A Delsarte–Yudin test of an eigenspace embedding of the second subconstituent of the Hoffman–Singleton graph as a ground state of −ln r on S¹³

N = 42 classical particles lie on the unit sphere in ℝ¹⁴, and r is the chord between two. The energy E sums −ln r over all 861 pairs, and E₀ is its minimum. The candidate is the vertices of the second subconstituent of the Hoffman–Singleton graph, which is distance-regular with intersection array {6, 5, 1; 1, 1, 6}, projected on the eigenspace −3 of its adjacency matrix and normalized.

Bounds are rounded outwards (lower ones down, upper ones up). Unlike other decimals, differences from a bound (also as percentages) use its printed value.

A vertex has 6, 30, 5 others at graph distances 1, 2, 3. The eigenvalue equation for the inner products t_i at distance i reads 6t₁ = −3, 1 + 5t₂ = −3t₁, t₁ + 4t₂ + t₃ = −3t₂, so they are −1/2, 1/10, −1/5. Their squares sum to 3 over all vertices, which confirms the dimension 42/3 = 14.

With t = x·y = 1 − r²/2, a pair has f(t) = −½ ln(2 − 2t). The zonal polynomials of S¹³ are P₁ = t, P₂ = (14t² − 1)/13, P₃ = (16t³ − 3t)/13, P₄ = (96t⁴ − 32t² + 1)/65, P₅ = (24t⁵ − 12t³ + t)/13, … Decimals are calculated from unrounded values, and then rounded.
t | partners n | f | P₂ | P₃ | P₄ | P₅
−1/2 | 6 | −0.549306 | 5/26 | −1/26 | −1/65 | 1/52
−1/5 | 5 | −0.437734 | −11/325 | 59/1625 | −79/40625 | −349/40625
1/10 | 30 | −0.293893 | −43/650 | −71/3250 | 431/40625 | 1103/162500
So E/N = ½ Σ n f = −7.15065. The candidate's structure factors S_k = 1 + Σ n P_k are S₁ = 0, S₂ = 0, S₃ = 96/325, S₄ = 9882/8125, S₅ = 10368/8125, so it's a 2-design. Any configuration's S_k are sums of squares, and for h = Σ c_k P_k,
2E/N = 42c₀ − h(1) + Σ n (f − h) + Σ_(k≥1) c_k S_k.
A bound needs h ≤ f and c₁, c₂, … ≥ 0.

Interpolating f at its own −1/2, −1/2, −1/5, −1/5, 1/10, 1/10 gives Newton coefficients −0.549306, 0.333333, 0.128575, 0.0687574, 0.0524665, 0.0440567, and h = −0.327221 + 0.533521 P₁ + 0.266495 P₂ + 0.153132 P₃ + 0.0743033 P₄ + 0.023864 P₅. It proves E₀/N ≥ −7.2337, and misses the candidate by (c₃S₃ + c₄S₄ + c₅S₅)/2 ≈ 0.083.

In an ideal 3-design, the 41 partners would have Σt = −1, Σt² = 2, Σt³ = −1. Gauss quadrature puts them at the roots of 27t² + 13t − 1, that is at −0.549, 0.0675, with weights 6.11, 34.89. Let h touch f nearby. The divided differences of f at −5/9, −5/9, 1/10, 1/10 are
order 0: −0.56749, −0.56749, −0.293893, −0.293893
order 1: 0.321429, 0.417351, 0.555556
order 2: 0.146322, 0.210821
order 3: 0.098388
Newton's products expand as
t + 5/9 = 5/9 + P₁
(t + 5/9)² = 431/1134 + (10/9) P₁ + (13/14) P₂
(t + 5/9)²(t − 1/10) = 67/1620 + (499/1296) P₁ + (169/180) P₂ + (13/16) P₃
So h = −0.329237 + 0.521891 P₁ + 0.228246 P₂ + 0.0799402 P₃. The slack f − h = (t + 5/9)²(t − 1/10)² f⁽⁴⁾(ξ)/24 is nonnegative, like every derivative of f. Hence E₀/N ≥ (42c₀ − h(1))/2 ≈ (42 × (−0.329237) − 0.50084)/2, and
−7.1644 ≤ E₀/N ≤ −7.1506.

These bounds differ by 0.0138, which is 3.0% of the 0.455 saved over random positions. Of the slack, 1.3% comes from t = −1/2, 12.8% from t = −1/5 and 85.9% from S₃. The candidate is not a ground state: numerical descent reaches a verified E/N ≤ −7.1554, which is below the candidate's E/N by 0.00475, or 34% of the gap. So −7.1644 ≤ E₀/N ≤ −7.1554.

Lower degrees give −7.36 (degree 1, contacts at −0.024) and −7.201 (degree 2, contacts at −1, 0.025).